A particle in a convex hexagon

The vertices are A(0, 0), B(5, 0), C(7, 2), D(5, 4), E(4, 4) and F(0, 3). Bound the lowest eigenvalue λ of the continuum −∇² with hard walls.

Bounds are rounded outwards (lower ones down, upper ones up), and mean energies are rounded up. Gaps and errors come from the printed bounds.

Each side has a linear function d that vanishes on it, and a point's distance from it is d/|∇d|.

side | function | length | value at (3, 2) | length/distance
AB | d₁ = y | 5 | 2 | 5/2
BC | d₂ = y + 5 − x | 2√2 | 4 | 1
CD | d₃ = 9 − x − y | 2√2 | 4 | 1
DE | d₄ = 4 − y | 1 | 2 | 1/2
EF | d₅ = x + 12 − 4y | √17 | 7 | 17/7
FA | d₆ = x | 3 | 3 | 1

The area is S = 22, the perimeter P = 18.780, and the last column adds up to Q = 8.4286. As 3d₁ + d₂ + d₅ = 17, the inradius is R ≤ 17/(3 + √2 + √17) ≤ 1.992. With j = 2.4048255… the first zero of J₀, the classical inequalities for convex regions give:

name | inequality | bound
Hersch | λ ≥ (π/2R)² | 0.6218
Makai | λ ≥ (πP/4S)² | 0.4494
Faber–Krahn | λ ≥ πj²/S | 0.8258
Pólya–Szegő | λ ≤ j²Q/2S | 1.108
Pólya | λ ≤ (πP/2S)² | 1.798

Next, |∇ψ|² = (∂yψ)² + (∂xψ)². The longest chords in these directions are 4×(0, 1) (between E and (4, 0)) and 7×(1, 0) (between C and (0, 2)). On a chord t×v, the squared derivative along v costs at least π²/t², so λ ≥ π²(1/16 + 1/49) ≥ 0.8182.

Barta's bound is the infimum of −∇²φ/φ for a positive φ. With φ = d₁^0.8 d₂^0.3 d₃^0.7 d₄^0.1 d₅^0.7 d₆^0.8 that ratio is

0.16/d₁² + 0.42/d₂² + 0.42/d₃² + 0.09/d₄² + 3.57/d₅² + 0.16/d₆² − 0.48/(d₁d₂) + 1.12/(d₁d₃) + 0.16/(d₁d₄) + 4.48/(d₁d₅) + 0.06/(d₂d₄) + 2.1/(d₂d₅) + 0.48/(d₂d₆) − 0.14/(d₃d₄) − 2.94/(d₃d₅) + 1.12/(d₃d₆) − 0.56/(d₄d₅) − 1.12/(d₅d₆).

Exact Bernstein coefficients on 25 triangles show it to be at least 0.637. At (3.4, 2.2), where d = (2.2, 3.8, 3.4, 1.8, 6.6, 3.4), it is 0.6389. This bound is below Faber–Krahn's.

Crouzeix–Raviart elements prove λ₂ ≥ 1.79, so Temple's bound is mean − variance/(1.79 − mean). The trial states are d₁d₂d₃d₄d₅d₆ times a polynomial. The mean energy and variance below belong to the polynomial that is best for Temple, and Rayleigh's upper bound has its own.

degree | terms | mean | variance | Temple | Rayleigh | gap/Rayleigh | time
0 | 1 | 1.2016 | 0.661 | 0.078 | 1.2016 | 94% | 7 ms
1 | 3 | 1.093 | 0.453 | 0.443 | 1.066 | 58% | 9 ms
2 | 6 | 1.114 | 0.375 | 0.559 | 1.028 | 46% | 10 ms
4 | 15 | 1.199 | 0.2736 | 0.736 | 1.001 | 26% | 20 ms
6 | 28 | 1.2813 | 0.21827 | 0.8522 | 0.9932 | 14% | 30 ms
8 | 45 | 1.3096 | 0.19342 | 0.9069 | 0.9905 | 8.4% | 40 ms

Lehmann–Goerisch with 586 quintic finite-element functions gives 0.9883984 ≤ λ ≤ 0.9884004. Measured from the latter, Temple's error at degree 8 is about 39 times Rayleigh's. At E, with 166.0°, ψ grows as r^1.08, but these polynomials as r².